Casimir bounds for spins 1/2 on a ring of 11 with third-neighbour bonds

All 11 sites have spin s = 1/2. H = Σ J Sᵢ·Sⱼ over 22 bonds:
J = 1 on the path 1–2–…–11, 1–4, 1–9, 1–11, 2–5, 2–10, 3–6, 3–11, 4–7, 5–8, 6–9, 7–10, 8–11
Bound E₀, the lowest of its 2048 energies, by splitting H into solvable pieces.

Bounds are rounded outwards (lower ones down, upper ones up). Gaps, the slack and its shares come from the printed numbers.

If H is a sum of pieces, E₀ is at least the sum of their lowest eigenvalues. S(A) sums the spins on the sites A, so S(A)² = Σ s(s+1) + 2Σ Sᵢ·Sⱼ. Two such spins of sizes a and b, coupled to c (written a ⊗ b → c), have S(A)·S(B) = [c(c+1) − a(a+1) − b(b+1)]/2. Images are under the 22 symmetries generated by (1 2)(3 11)(4 10)(5 9)(6 8) and (1 11 10 9 8 7 6 5 4 3 2).

Minimizing each bond, E₀ ≥ −22×(1/2)×(1/2 + 1) = −16.5. That would need S₁·S(2,4,9,11) = −4×0.75 = −3, below its minimum −1.5.

A star is a site with some of its neighbours. A linear program shares the couplings among stars:
  0.5 S₁·S(2,4,9,11) ≥ −0.5×(1/2)×(2 + 1) = −0.75 [11 images]
Pairs in several pieces get their full J: 2×0.5 = 1 on 1–2, 1–4 (and pairs equivalent by symmetry). So E₀ ≥ −11×0.75 = −8.25. Bicliques such as S(1,3)·S(2,4,11) gain nothing.

S(A)², S(B)² and S(A)·S(B) commute, so mixed pieces are solvable too, bonded or not:
  −(3/500) S₁·S(2,3,5,8,10) + (1/1000) S(2,3,5,8,10)² is least at 1/2 ⊗ 3/2 → 2: −(3/500)×(3/4) + (1/1000)×(15/4) = −3/4000 [22 images]
  −(1/25) S(1,2,4)·S(6,8,9) + (13/1000) S(1,2,4)² + (13/1000) S(6,8,9)² is least at 3/2 ⊗ 3/2 → 3: −(1/25)×(9/4) + (13/1000)×(15/4) + (13/1000)×(15/4) = 3/400 [11 images]
  (12/25) S₁·S(2,4,9,11) + (3/50) S(2,4,9,11)² is least at 1/2 ⊗ 2 → 3/2: (12/25)×(−3/2) + (3/50)×6 = −9/25 [11 images]
  −(3/500) S(1,4)·S(5,6,8) + (1/500) S(1,4)² + (1/500) S(5,6,8)² is least at 0 ⊗ 1/2 → 1/2: −(3/500)×0 + (1/500)×0 + (1/500)×(3/4) = 3/2000 [22 images]
  −(44/125) S₁·S₃ ≥ −(44/125)×(1/2)×(1/2) = −11/125; likewise S₁·S₁₀, S₂·S₄, S₂·S₁₁, S₃·S₅, S₄·S₆, S₅·S₇, S₆·S₈, S₇·S₉, S₈·S₁₀ and S₉·S₁₁
  −(3/125) S₁·S₅ ≥ −(3/125)×(1/2)×(1/2) = −3/500; likewise S₁·S₈, S₂·S₆, S₂·S₉, S₃·S₇, S₃·S₁₀, S₄·S₈, S₄·S₁₁, S₅·S₉, S₆·S₁₀ and S₇·S₁₁
Pairs in several pieces get their full J: 2×12/25 + 2×13/500 + 2×1/250 + 2×1/500 − 4×3/500 = 1 on 1–2; 3×3/25 + 2×13/500 + 2×1/250 + 4×1/500 − 6×3/500 − 1/25 − 44/125 = 0 on 1–3; 2×12/25 + 2×13/500 + 4×1/250 + 6×1/500 − 1/25 = 1 on 1–4; 2×3/25 + 2×1/500 − 10×3/500 − 3/125 − 4×1/25 = 0 on 1–5; 3/25 + 6×1/500 − 2×3/500 − 3×1/25 = 0 on 1–6 (and pairs equivalent by symmetry). Subtract the squares' s(s+1) terms, (957/250)×(3/4) = 2871/1000. So E₀ ≥ −22×3/4000 + 11×3/400 − 11×9/25 + 22×3/2000 − 11×11/125 − 11×3/500 − 2871/1000 = −3883/500.

Any state's mean energy bounds E₀ from above. A collinear state with 2, 4, 6, 8, 10 down frustrates 1–9, 1–11, 2–10, 3–11 and gives −18×0.25 + 4×0.25 = −3.5. In a coupled state Sᵢ acts as gᵢS(A) (projection theorem), with g = 1 at first. Joining A to B adds the energy K times the product S(A)·S(B), where K = Σ J gᵢgⱼ over the bonds between them:
  Align S(1,10) to 1: g = 1/2.
  Align S(2,11) to 1: g = 1/2.
  Align S(4,6) to 1: g = 1/2.
  Align S(5,7) to 1: g = 1/2.
  S(1,10) with S₉, 1 ⊗ 1/2 → 1/2: product (0.75 − 2 − 0.75)/2 = −1, K = 2×1×(1/2) = 1, energy −1; g scales by (2 − 1)/0.75 = 4/3 and −1/3.
  S(1,9,10) with S(2,11), 1/2 ⊗ 1 → 1/2: product (0.75 − 0.75 − 2)/2 = −1, K = 4×1×(1/2)×(2/3) = 4/3, energy −4/3; g scales by (0.75 − 1)/0.75 = −1/3 and 4/3.
  S(5,7) with S₈, 1 ⊗ 1/2 → 1/2: product (0.75 − 2 − 0.75)/2 = −1, K = 2×1×(1/2) = 1, energy −1; g scales by (2 − 1)/0.75 = 4/3 and −1/3.
  S(4,6) with S(5,7,8), 1 ⊗ 1/2 → 1/2: product (0.75 − 2 − 0.75)/2 = −1, K = 4×1×(1/2)×(2/3) = 4/3, energy −4/3; g scales by (2 − 1)/0.75 = 4/3 and −1/3.
  S(1,2,9,10,11) with S(4…8), 1/2 ⊗ 1/2 → 1: product (2 − 0.75 − 0.75)/2 = 0.25, K = 2×1×(−2/9)×(2/3) + 2×1×(1/9)×(2/3) + 1×(1/9)×(1/9) + 1×(−2/9)×(−2/9) = −7/81, energy −7/324; g scales by 1/2 and 1/2.
  S(1,2,4…11) with S₃, 1 ⊗ 1/2 → 1/2: product (0.75 − 2 − 0.75)/2 = −1, K = 4×1×(1/3) = 4/3, energy −4/3.
So E₀ ≤ −2×1 − 3×4/3 − 7/324 = −1951/324, with S = 1/2.

method | certified E₀ | relative gap to −6.7357
22 bonds | ≥ −16.5000 | 145%
+ 121 stars | ≥ −8.2500 | 22%
+ 33 bicliques | ≥ −8.2500 | 22%
88 pieces as above | ≥ −7.7660 | 15%
best mixed pieces found on pairs, ≤ 6 connected sites, stars or bicliques (<0.1 s) | ≥ −7.7268 | 15%
SDP, ⟨O†O⟩ ≥ 0 for O linear in the spins (5 moments, <0.1 s) | ≥ −13.3185 | 97.7%
SDP, O quadratic (65 moments, <0.1 s) | ≥ −7.1385 | 6.0%
collinear | ≤ −3.5000 | 48%
coupled | ≤ −6.0216 | 11%
diagonalization (blocks ≤ 165, <0.1 s) | −6.7358 to −6.7357 | 0

Uncertified ⟨Sᵢ·Sⱼ⟩, averaged over images, in one of the degenerate ground states (coupled state in brackets): −0.374 (−0.333) on 1–2, −0.239 (−0.214) on 1–4. The last split's slack, −6.7357 + 7.766 = 1.0303, divides among its pieces by how far their means in that state (from unrounded correlations) exceed their minima:
piece | mean | minimum | share with images
0.48 S₁·S(2,4,9,11) + 0.06 S(2,4,9,11)² | −0.3145 | −0.36 | 49%
−0.04 S(1,2,4)·S(6,8,9) + 0.013 S(1,2,4)² + 0.013 S(6,8,9)² | 0.0267 | 0.0075 | 20%
−0.352 S₁·S₃ | −0.072 | −0.088 | 17%
−0.006 S(1,4)·S(5,6,8) + 0.002 S(1,4)² + 0.002 S(5,6,8)² | 0.0044 | 0.0015 | 6%
−0.024 S₁·S₅ | −0.0023 | −0.006 | 4%
−0.006 S₁·S(2,3,5,8,10) + 0.001 S(2,3,5,8,10)² | 0.0010 | −3/4000 | 4%

Diagonalization finds S = 1/2 for the ground state. It puts other total spins, led by 3/2, above −5.5135, so at least 1.2222 higher.